Raising a lower bound a few operators at a time: the π electrons of propiolactone

Propiolactone (C₃H₄O₂, SMILES O=C1CCO1, with its heavy atoms numbered from the left). Bond lengths in Å: O1–C2 1.19. We keep 4 electrons in 3 localized RHF/6-31G orbitals, and freeze the other 34. Filled in the mean field: 1 = p(O5), 2 = π(O1–C2). Empty: 3 = π*(O1–C2).

Let a_p and b_p remove an up and a down electron from orbital p, and E_pq = a_p†a_q + b_p†b_q. Then H = Σ h_pq E_pq + ½ Σ (pq|rs) (E_pq E_rs − δ_qr E_ps) is defined by these rounded integrals, with h_pq = h_qp and (pq|rs) = (qp|rs) = (rs|pq). Any others are set to zero. That can drop small repulsion integrals, apart from their mean field, which we add to h. With that and the rounding, this H is only a model of the active space. Energies are in millihartree.
h11 = −1801, h22 = −1667, h33 = −1304, h12 = −56, h13 = −28, h23 = 5
(11|11) = 715, (11|22) = 265, (11|33) = 358, (22|22) = 598, (22|33) = 513, (33|33) = 548
(12|12) = 8, (13|13) = 52, (23|23) = 150
(11|12) = −2, (11|13) = 115, (11|23) = −57, (22|12) = −13, (22|13) = −59, (22|23) = 102, (33|12) = 10, (33|13) = −46, (33|23) = −16
(12|13) = −7, (12|23) = −31, (13|23) = −4

E₀ is the lowest energy of this finite-basis H for 4 electrons with total spin 0. ⟨H⟩ is linear in the moments γ_pq = ⟨E_pq⟩ and Γ(pq|rs) = ⟨E_pq E_rs⟩ − δ_qr γ_ps, the spin-free one- and two-electron reduced density matrices (RDMs). As H is real, we can take the state to be real, with γ_pq = γ_qp and Γ(pq|rs) = Γ(rs|pq) = Γ(qp|sr). Minimizing ⟨H⟩ over all values of the moments that meet a chosen set of necessary conditions is a semidefinite program, and gives a lower bound (the variational 2-RDM method, or bootstrap).

Our operators are the excitations E_pq, the triplet excitations M_pq = √6 b_p†a_q, the singlet pairs S_pq = b_q a_p + b_p a_q, the triplet pairs T_pq = √6 a_q a_p, the hole pairs S† and T†, and c_p = √2 a_p and c†. The square roots only clear fractions. Averaging a state over all directions of its spin leaves γ and Γ unchanged, so we always do so, for trial states too. Then γ and Γ determine the averages of our operators' products. Normal ordering gives
⟨E_pq†E_rs⟩ = δ_pr γ_qs + Γ(qp|rs)
⟨M_pq†M_rs⟩ = 3δ_pr γ_qs − Γ(qp|rs) − 2Γ(qs|rp)
⟨S_pq†S_rs⟩ = Γ(pr|qs) + Γ(ps|qr)
For holes, add 2δ_pq w_rs + 2δ_rs w_pq − δ_ps w_rq − δ_rq w_ps to each Γ(pq|rs), where w = δ − γ.

The N-representability conditions that we impose are:
- Sum rules, two for the number of electrons and one for the total spin: R = Σ γ_pp − 4, R_pq = Σ_r Γ(pq|rr) − 3γ_pq and V_pq = Σ_r Γ(pr|rq) are zero.
- Box bounds: 0 ≤ γ_pp ≤ 2, 0 ≤ Γ(pp|qq) ≤ 4, and any other γ is within ±1 and Γ within ±2.
- ⟨A†A⟩ ≥ 0 for each single operator A above.
- The square O†O has ⟨O†O⟩ ≥ 0 for every real combination O of the operators in a chosen basis, so that their moment matrix ⟨A†B⟩ is positive semidefinite. It has a block for each type of operator, and the constant 1 counts as type E. Complete blocks give the P (S, T), Q (S†, T†) and G (E, M) conditions. With only two holes, Q alone would already be exact.

This H is small enough to diagonalize, so we do that first. To make a trial state, we take the main kets of the exact lowest state, and optimize and round their amplitudes. This trial state, which we don't normalize, gives an upper bound. In its kets, pq creates the singlet pair a_p†b_q† + a_q†b_p†, and pp creates a_p†b_p†.
ψ = 200|11 22⟩ − 32|11 33⟩ − 7|22 33⟩ − 6|11 23⟩ − 3|12 33⟩
Its energy is U ≈ −4604.902, and its correlation energy, counted from its first ket, is 26. The orbitals hold 2.00, 1.95 and 0.05 electrons. By the gap we mean U minus the lower bound, and by a gain or loss a rise or fall of the lower bound. We also solve with complete blocks beforehand, and use that bound and E₀ to judge our progress and decide when to stop.

We start with an empty basis. The bound is then −6906.

At each step we look for single operators or small groups that would rule out the current minimizer, and shortlist them, mainly by cheap estimates that use ψ. We try each candidate by solving again, and keep the one that raises the bound most per operator. Those that we show or work through are picked afterwards: the winner, and a sample that favours large gains and violations. Choices are made before rounding, and ties or very near ties are broken arbitrarily. Gains, losses and computed bounds follow from the rounded gaps, so a very small gain or loss shows as zero. Moments, matrix entries, weights and other diagnostics are each rounded from unrounded values, so they can disagree in the last digits, or show as zero when small. Numbers are computed in floating point unless they are called proved. Proved bounds are rounded outwards, and the windows between them come from the printed numbers, as do percentages. By the minimizer we mean the optimal moments, taken near their analytic centre if they aren't unique.

The dual solution is a certificate: it writes ⟨H⟩ as the bound plus nonnegative terms, such as weighted squares. A term's slack is its value in ψ, so the slacks add up to the gap and show where the bound, or ψ, falls short. In a tight certificate, an operator's square can therefore have a large weight only if the operator nearly annihilates ψ. A certificate's split into squares isn't unique, so squares that we quote in different places can come from different splits. In tables, O combines the new operators, and perhaps some already in the basis, so that its square has a negative average at the minimizer.

Step 1. The gap is 2301. We try 22 candidates, and show 10.
Terms with most slack, taking at most one from each block: 273(2 + Γ(11|13)) has 546; 221(2 + Γ(22|23)) has 430; 137(2 − Γ(13|22)) has 273.
The off-diagonal moments that lower the minimizer's energy most, relative to ψ, are Γ(11|13) = −2 (0.00 in ψ; coefficient 230 in ⟨H⟩, counting every term with this moment), Γ(22|23) = −2 (−0.06 in ψ; coefficient 204 in ⟨H⟩) and Γ(23|23) = −2 (−0.31 in ψ; coefficient 150 in ⟨H⟩).
add | O | ⟨O†O⟩ | in ψ | gain
E23, E32 | E23 + 0.6 E32 | −1.7 | 0.38 | 261
M11, M13 | M11 − M13 | −16 | <0.1 | 742
M11, M13, M21 | M13 − 0.8 M11 + 0.6 M21 | −20 | 0.1 | 770
M11, M31 | M11 − 0.6 M31 | −5.0 | 2.1 | 513
M12, M32 | M12 + 0.5 M32 | −2.5 | 1.5 | 236
M13, M21, M32 | M13 + M21 + 0.7 M32 | −26 | 2.9 | 164
M22, M23 | M22 − M23 | −16 | 0.1 | 502
M23, M33 | M23 + M33 | −12 | 0.1 | 30
S11, S13 | S13 + 0.6 S11 | −3.4 | 1.5 | 513
S11†, S13† | S11† + S13† | −11 | <0.1 | 742
We keep M11 and M13. Since M13 puts an electron into the nearly full p(O5), it nearly annihilates ψ, and its square averages to only 0.0085 there. The new certificate has M13 in the square of M13 − 0.83 M11, with weight 67.

Step 2. The gap is 1559. We try 22 candidates, and show 8.
Terms with most slack: 221(2 + Γ(22|23)) has 430; 150(2 + Γ(23|23)) has 253; 111(2 − Γ(11|23)) has 232.
Off the diagonal, the energy is lowered most by Γ(22|23) = −2 (−0.06 in ψ; coefficient 204 in ⟨H⟩), Γ(23|23) = −2 (−0.31 in ψ; coefficient 150 in ⟨H⟩), Γ(11|23) = 2 (−0.10 in ψ; coefficient −114 in ⟨H⟩) and Γ(13|22) = 2 (0.00 in ψ; coefficient −118 in ⟨H⟩).
The minimizer has Γ(12|32) = 2 (0.00 in ψ; coefficient −62 in ⟨H⟩), γ11 = 2, γ22 = 2, γ33 = 0, Γ(11|33) = 0, Γ(13|31) = 0 and Γ(22|22) = 2. For O = S13† − S22†,
⟨O†O⟩ = [2 − γ11 − γ33 + Γ(11|33) + Γ(13|31)] + [4 − 4γ22 + 2Γ(22|22)] − 4Γ(12|32) = 0.00 + 0.00 − 8.00 = −8.00, against 0.10 in ψ.
Adding S13† and S22† would constrain Γ(12|32), whose box-bound term has slack 124. They gain 124.
Other candidates:
add | O | ⟨O†O⟩ | in ψ | gain
M21 | M13 + M21 | −12 | 0.2 | 28
M22 | M13 + M22 | −12 | <0.1 | 176
M22, M23 | M22 − M23 | −16 | 0.1 | 869
M23 | M11 + M23 | −4.0 | 0.15 | 221
M33 | M13 − M33 | −12 | <0.1 | 176
S22, S23 | S23 + 0.6 S22 | −3.4 | 1.3 | 412
S12†, S22†, S23† | S23† + 0.9 S22† − 0.7 S12† | −18 | 0.1 | 699
We keep M22 and M23. Since M23 puts an electron into the nearly full π(O1–C2), it nearly annihilates ψ, and its square averages to only 0.15 there. The new certificate has M23 in the square of M23 − 0.73 M22 + 0.3 M11 − 0.03 M13, with weight 54, and its cross terms with M23 supply −32 of the coefficient −114 of Γ(11|23) in ⟨H⟩.

Step 3. The gap is 690. We try 22 candidates, and show 9.
Terms with most slack: 150(2 + Γ(23|23)) has 253; 62(2 − Γ(12|32)) has 124.
(a) The minimizer has Γ(12|32) = 2 (0.00 in ψ; coefficient −62 in ⟨H⟩) and Γ(13|23) = 2 (0.03 in ψ; coefficient −8 in ⟨H⟩). For A = M23, B = M12, C = M31 and D = M32,
⟨A†A⟩ = 3γ33 − 2Γ(22|33) − Γ(23|32) = 0
⟨A†B⟩ = −3Γ(12|32) = −6, ⟨B†B⟩ = 3γ22 − 2Γ(11|22) − Γ(12|21) = 0
⟨A†C⟩ = −3Γ(13|23) = −6, ⟨B†C⟩ = −3Γ(12|13) = −6, ⟨C†C⟩ = 3γ11 − 2Γ(11|33) − Γ(13|31) = 6
⟨A†D⟩ = −3Γ(23|23) = 6, ⟨B†D⟩ = −Γ(12|23) − 2Γ(13|22) = 0, ⟨C†D⟩ = 3γ12 − 2Γ(12|33) − Γ(13|32) = 3, ⟨D†D⟩ = 3γ22 − 2Γ(22|33) − Γ(23|32) = 6
So O = A + 0.8B + 0.7C − 0.4D has ⟨O†O⟩ = −27, against 3.1 in ψ.
Adding M12, M31 and M32 would constrain Γ(23|23), Γ(12|32), Γ(13|13), γ12 and 4 more, whose box-bound terms have slack 253 + 124 + 100 + 74 + 97 = 648. They gain 655, and separately they gain 252, 116 and 284.
(b) The minimizer has Γ(23|23) = −2 (−0.31 in ψ; coefficient 150 in ⟨H⟩), γ22 = 2, γ33 = 0 and Γ(23|32) = 0. For O = E23 + 0.6 E32,
⟨O†O⟩ = [γ33 + Γ(23|32)] + 0.36[γ22 + Γ(23|32)] + 1.2Γ(23|23) = 0.00 + 0.72 − 2.40 = −1.68, against 0.38 in ψ.
Adding E23 and E32 would constrain Γ(23|23), whose box-bound term has slack 253. They gain 242.
(c) The minimizer has Γ(12|22) = 2 (0.00 in ψ; coefficient −26 in ⟨H⟩), Γ(11|22) = 4, Γ(12|21) = −2 and Γ(22|22) = 2. For O = M12 + M22,
⟨O†O⟩ = [3γ22 − 2Γ(11|22) − Γ(12|21)] + [3γ22 − 3Γ(22|22)] − 6Γ(12|22) = 0.00 + 0.00 − 12.00 = −12.00, against less than 0.1 in ψ.
Adding M12 would constrain Γ(12|32), γ12 and Γ(12|22), whose box-bound terms have slack 124 + 74 + 44 = 242. It gains 252.
Gains from other candidates: E12 and E23 → 124; M12, M21 and M31 → 414; M21 → 156; M32 → 284; S22 and S33 → 204; S22† and S33† → 274.
We keep M32, which moves an electron from π(O1–C2) to π*(O1–C2) and flips its spin. To see why M23 and M32 go together, note that M23|11 33⟩ = −M32|11 22⟩. These kets have amplitudes −32 and 200 in ψ, so they cancel in M23 − 0.16 M32. Its square averages to 0.0013 in ψ, against 0.15 for M23 alone. The new certificate has M32 in the square of M23 + 0.56 M11 − 0.21 M32 − 0.05 M13, with weight 117, and its cross terms with M32 supply all of the coefficient 150 of Γ(23|23) in ⟨H⟩.

Step 4. The gap is 406. We try 22 candidates, and show 9.
Terms with most slack: 62(2 − Γ(12|32)) has 124; 52(2 + Γ(13|13)) has 100; 84(1 − γ12) has 84.
Off the diagonal, the energy is lowered most by Γ(12|32) = 2 (0.00 in ψ; coefficient −62 in ⟨H⟩), γ12 = 1 (0.01 in ψ; coefficient −112 in ⟨H⟩) and Γ(13|13) = −2 (−0.07 in ψ; coefficient 52 in ⟨H⟩).
The minimizer has Γ(12|32) = 2 (0.00 in ψ; coefficient −62 in ⟨H⟩), γ22 = 1.87, γ33 = 0.27, Γ(12|21) = −1.59 and Γ(23|32) = −0.14. For O = E12 − E23,
⟨O†O⟩ = [γ22 + Γ(12|21)] + [γ33 + Γ(23|32)] − 2Γ(12|32) = 0.28 + 0.13 − 4.00 = −3.59, against 0.06 in ψ.
Adding E12 and E23 would constrain Γ(12|32), whose box-bound term has slack 124. They gain 84.
Other candidates:
add | O | ⟨O†O⟩ | in ψ | gain
E21, E32 | E21 − 0.7 E32 | −1.7 | 1.0 | 70
M12 | M12 + M22 | −12 | <0.1 | 252
M12, M21, M31 | M12 − 0.8 M21 + 0.5 M31 | −14 | 1.5 | 403
M21 | M13 + M21 | −12 | 0.2 | 250
M31 | M13 − 0.7 M31 | −5.5 | 2.6 | 90
S11†, S13†, S22† | S22† + 0.7 S11† − 0.7 S13† | −11 | 0.1 | 148
S13†, S22† | S13† − S22† | −8.0 | 0.10 | 124
c1†, c2† | c1† + c2† | −1.7 | 0.04 | 47
We keep M12, which moves an electron from π(O1–C2) to p(O5) and flips its spin.

Step 5. The gap is 154.3. We try 22 candidates, and show 6.
Off the diagonal, the energy is lowered most by Γ(13|13) = −2 (−0.07 in ψ; coefficient 52 in ⟨H⟩), Γ(11|13) = −0.13 (0.00 in ψ; coefficient 230 in ⟨H⟩), Γ(12|13) = 2 (0.00 in ψ; coefficient −14 in ⟨H⟩) and Γ(22|23) = −0.18 (−0.06 in ψ; coefficient 204 in ⟨H⟩).
The minimizer has Γ(12|12) = −2 (0.01 in ψ; coefficient 8 in ⟨H⟩) and Γ(13|13) = −2 (−0.07 in ψ; coefficient 52 in ⟨H⟩). For A = S11†, B = S22† and C = S33†,
⟨A†A⟩ = 4 − 4γ11 + 2Γ(11|11) = 0
⟨A†B⟩ = 2Γ(12|12) = −4, ⟨B†B⟩ = 4 − 4γ22 + 2Γ(22|22) = 0
⟨A†C⟩ = 2Γ(13|13) = −4, ⟨B†C⟩ = 2Γ(23|23) = −0.78, ⟨C†C⟩ = 4 − 4γ33 + 2Γ(33|33) = 3.58
So O = A + 0.8B + 0.5C has ⟨O†O⟩ = −10, against 0.4 in ψ.
Adding S11†, S22† and S33† would constrain Γ(13|13) and Γ(12|12), whose box-bound terms have slack 100 + 16 = 116. They gain 124.3.
Other candidates:
add | O | ⟨O†O⟩ | in ψ | gain
E13, E21, E31 | E13 − 0.8 E21 + 0.5 E31 | −4.6 | 0.42 | 104.4
M21 | M12 − M21 | −12 | 0.2 | 50.7
M31 | M12 + 0.7 M31 | −5.7 | 2.9 | 119.6
S11, S33 | S33 + 0.7 S11 | −3.5 | 1.9 | 70.5
S11†, S33† | S11† + 0.6 S33† | −3.5 | 1.2 | 100.5
We keep M31, which moves an electron from p(O5) to π*(O1–C2) and flips its spin.

Step 6. The gap is 34.7. We try 17 candidates, and show 9.
Terms with most slack: 8.0(2 + Γ(12|12)) has 16; the square of M22 + 0.83 M23 + 0.67 M13 + 0.49 M11 + … with weight 32 has 6; the square of S22† with weight 43 has 4.3.
The minimizer has Γ(22|23) = −0.21 (−0.06 in ψ; coefficient 204 in ⟨H⟩) and Γ(22|22) = 1.75 (1.95 in ψ). For A = S22† and B = S23†,
⟨A†A⟩ = 4 − 4γ22 + 2Γ(22|22) = 0
⟨A†B⟩ = −2γ23 + 2Γ(22|23) = −0.17, ⟨B†B⟩ = 2 − γ22 − γ33 + Γ(22|33) + Γ(23|32) = 0
So O = A + B has ⟨O†O⟩ = −0.34, against 0.066 in ψ.
Adding S22† and S23† gains 10.9.
Other candidates:
add | O | ⟨O†O⟩ | in ψ | gain
E12, E21 | E12 + E21 | −3.5 | 0.08 | 13.8
M21 | M12 − M21 | −12 | 0.2 | 31.3
S11, S13, S22 | S11 + S22 + 0.5 S13 | −1.5 | 7.9 | 3.9
S11, S22, S33 | S11 + S22 + 0.9 S33 | −3.4 | 6.7 | 10.9
S11†, S13† | S11† + 0.9 S13† | −0.43 | 0.005 | 14.8
S11†, S22† | S11† + S22† | −8.0 | 0.15 | 16.0
S11†, S23† | S11† − S23† | −0.68 | 0.016 | 4.3
S22†, S33† | S22† + 0.2 S33† | −0.22 | 0.006 | 16.6
We keep M21, which moves an electron from p(O5) to π(O1–C2) and flips its spin.

Step 7. The gap is 3.43. We try 14 candidates, and show 8.
(a) The minimizer has Γ(22|22) = 1.927 (1.946 in ψ). For A = S22† and B = S33†,
⟨A†A⟩ = 4 − 4γ22 + 2Γ(22|22) = 0.082
⟨A†B⟩ = 2Γ(23|23) = −0.650, ⟨B†B⟩ = 4 − 4γ33 + 2Γ(33|33) = 3.84
So O = A + 0.2B has ⟨O†O⟩ = −0.024, against 0.0062 in ψ.
Adding S22† and S33† gains 3.02.
(b) The minimizer has Γ(12|12) = −0.010 (0.011 in ψ; coefficient 8 in ⟨H⟩), Γ(13|13) = −0.15 (−0.07 in ψ; coefficient 52 in ⟨H⟩), Γ(11|11) = 1.962 (1.997 in ψ), γ11 = 1.981, γ22 = 1.943, γ33 = 0.08, Γ(22|22) = 1.927, Γ(23|23) = −0.32 and Γ(33|33) = 0.07. For O = S11† + S22† + 0.2 S33†,
⟨O†O⟩ = [4 − 4γ11 + 2Γ(11|11)] + [4 − 4γ22 + 2Γ(22|22)] + 0.04[4 − 4γ33 + 2Γ(33|33)] + 4Γ(12|12) + 0.8Γ(13|13) + 0.8Γ(23|23) = 0.000 + 0.082 + 0.153 − 0.040 − 0.120 − 0.256 = −0.181, against less than 0.001 in ψ.
Adding S11†, S22† and S33† gains 3.41.
(c) The minimizer has Γ(11|11) = 1.962 (1.997 in ψ) and Γ(13|13) = −0.15 (−0.07 in ψ; coefficient 52 in ⟨H⟩). For A = S11† and B = S33†,
⟨A†A⟩ = 4 − 4γ11 + 2Γ(11|11) = 0
⟨A†B⟩ = 2Γ(13|13) = −0.31, ⟨B†B⟩ = 4 − 4γ33 + 2Γ(33|33) = 3.84
So O = A + 0.1B has ⟨O†O⟩ = −0.024, against 0.016 in ψ.
Adding S11† and S33† gains 2.86.
Gains from other candidates: E22, E23 and E32 → 0.06; S11† and S13† → 1.29; S11† and S22† → 0.23; S12† and S23† → 0.33; S22† and S23† → 0.66.
We keep S22† and S33†. Note that S22†|11 33⟩ = S33†|11 22⟩. These kets have amplitudes −32 and 200 in ψ, so they cancel in S22† + 0.16 S33†. Its square averages to 0 in ψ, against 0.10 for S22† alone. The new certificate has S33† in the square of S22† + 0.16 S33†, with weight 216, and its cross terms with S33† supply 140 of the coefficient 150 of Γ(23|23) in ⟨H⟩.

Step 8. The gap is 0.407. We try 5 candidates, and show 4.
Terms with most slack: the square of M11 + 0.84 M22 + 0.44 M12 − 0.21 M13 + … with weight 83 has 0.39.
(a) The minimizer has Γ(22|23) = −0.064 (−0.058 in ψ; coefficient 204 in ⟨H⟩). For A = S22†, B = S23† and C = S33†,
⟨A†A⟩ = 4 − 4γ22 + 2Γ(22|22) = 0.1013
⟨A†B⟩ = −2γ23 + 2Γ(22|23) = −0.0226, ⟨B†B⟩ = 2 − γ22 − γ33 + Γ(22|33) + Γ(23|32) = 0.0042
⟨A†C⟩ = 2Γ(23|23) = −0.627, ⟨B†C⟩ = −2γ23 + 2Γ(23|33) = 0.127, ⟨C†C⟩ = 4 − 4γ33 + 2Γ(33|33) = 3.88
So O = A + B + 0.13C has ⟨O†O⟩ = −0.0041, against 0 in ψ.
Adding S23† gains 0.203.
(b) The minimizer has Γ(12|12) = −0.009 (0.011 in ψ; coefficient 8 in ⟨H⟩), γ11 = 1.996, γ22 = 1.945, γ33 = 0.06, Γ(11|11) = 1.994, Γ(13|13) = −0.074, Γ(22|22) = 1.941, Γ(23|23) = −0.313 and Γ(33|33) = 0.06. For O = S11† + S22† + 0.2 S33†,
⟨O†O⟩ = [4 − 4γ11 + 2Γ(11|11)] + [4 − 4γ22 + 2Γ(22|22)] + 0.04[4 − 4γ33 + 2Γ(33|33)] + 4Γ(12|12) + 0.8Γ(13|13) + 0.8Γ(23|23) = 0.004 + 0.102 + 0.155 − 0.036 − 0.059 − 0.250 = −0.084, against 0.0001 in ψ.
Adding S11† gains 0.390.
Gains from other candidates: S12† → 0.171; S13† → 0.022.
We keep S11†, which puts a singlet pair into p(O5). Note that S11†|22 33⟩ = S33†|11 22⟩. These kets have amplitudes −7 and 200 in ψ, so they cancel in S11† + 0.035 S33†. Its square averages to 0 in ψ, against 0.0048 for S11† alone. The new certificate has S11† in the square of S11† + 0.18 S22† + 0.06 S33†, with weight 105, and its cross terms with S11† supply 26 of the coefficient 52 of Γ(13|13) in ⟨H⟩.

With 11 operators added, the bound is −4604.919 and the gap is 0.017. We stop here, because little is left to gain in this way.

Completing every block, which gives all of P, Q and G, would leave a gap of 0.017. Adding the T1 and T2 conditions as well, ⟨O†O + OO†⟩ ≥ 0 for every cubic O, would leave 0.017.

To see which of the first 7 choices still matter, we take each out of the final basis in turn:
operators | gain when added | loss if removed now
M11, M13 | 742 | 715
M22, M23 | 869 | 564
M32 | 284 | 1.396
M12 | 252 | 28.85
M31 | 119.6 | 0.615
M21 | 31.3 | 1.400
S22†, S33† | 3.02 | 3.41

For a proof in whole numbers, we take the conditions that we chose, and leave out operators or split blocks wherever that loses little. We then search for whole numbers near their sum-of-squares certificate for 400⟨H⟩, by lattice reduction and simulated annealing, having found nothing good enough for 20⟨H⟩, 40⟨H⟩ or 100⟨H⟩. Each Gram matrix Z below is given by its lower triangle. It is positive semidefinite, since in Gaussian elimination every pivot is positive, and so Σ Z_AB ⟨A†B⟩ ≥ 0.

M22: 78207
M13: 5796 50946
M11: 41651 −22002 50932
M12: 5865 21902 1230 24846
M23: −15816 1365 −16380 4182 21873
M21: −2016 1744 1152 4528 883 1185
M32: 83 321 961 −536 −2972 −49 478
M31: −277 −1746 535 −811 212 −83 −50 64
Pivots: 78207, 50516, 16290, 10564, 9894, 0.44, 0.004, 0.006

S22†: 64005
S11†: 7592 42404
S33†: 10542 2581 1779
Pivots: 64005, 41503, 0.01

Sum rules: −352304 R + 118341 R11 + 13262 R12 − 34772 R13 + 123023 R22 + 10838 R23 + 126879 R33 + 92647 V11 − 570 V12 − 2030 V13 + 103188 V22 − 23638 V23 − 20837 V33
Subtract the averages of all these from 400⟨H⟩. For example, these coefficients of 400⟨H⟩ split as follows:
Γ(11|23): −45600 = −56438 (M) + 10838 (sum rules)
Γ(12|21): 3200 = −192635 (M) + 195835 (sum rules)
Γ(13|13): 20800 = 10476 (M) + 10324 (S†)
Γ(22|23): 81600 = 94398 (M) − 12800 (sum rules) + 2 (remainder)
Γ(23|23): 60000 = 17832 (M) + 42168 (S†)
The remainder is −1841968 + 2γ12 − 2γ13 − 2γ23 − 2Γ(12|13) + 2Γ(12|22) − 2Γ(12|32) − 2Γ(12|33) − 2Γ(13|22) − 2Γ(13|23) + 2Γ(13|33) + 2Γ(22|23), which by the box bounds is at least −1842006.
So E₀ ≥ −1842006/400. The computed bound was −4604.919, so this shorter proof gives up 0.096.

With the trial state, we have proved −4605.015 ≤ E₀ ≤ −4604.902, a window of 0.113, or 0.43% of ψ's correlation energy. Our earlier diagonalization gave E₀ ≈ −4604.919, so the lower bound is off by 0.096 and the upper by 0.017.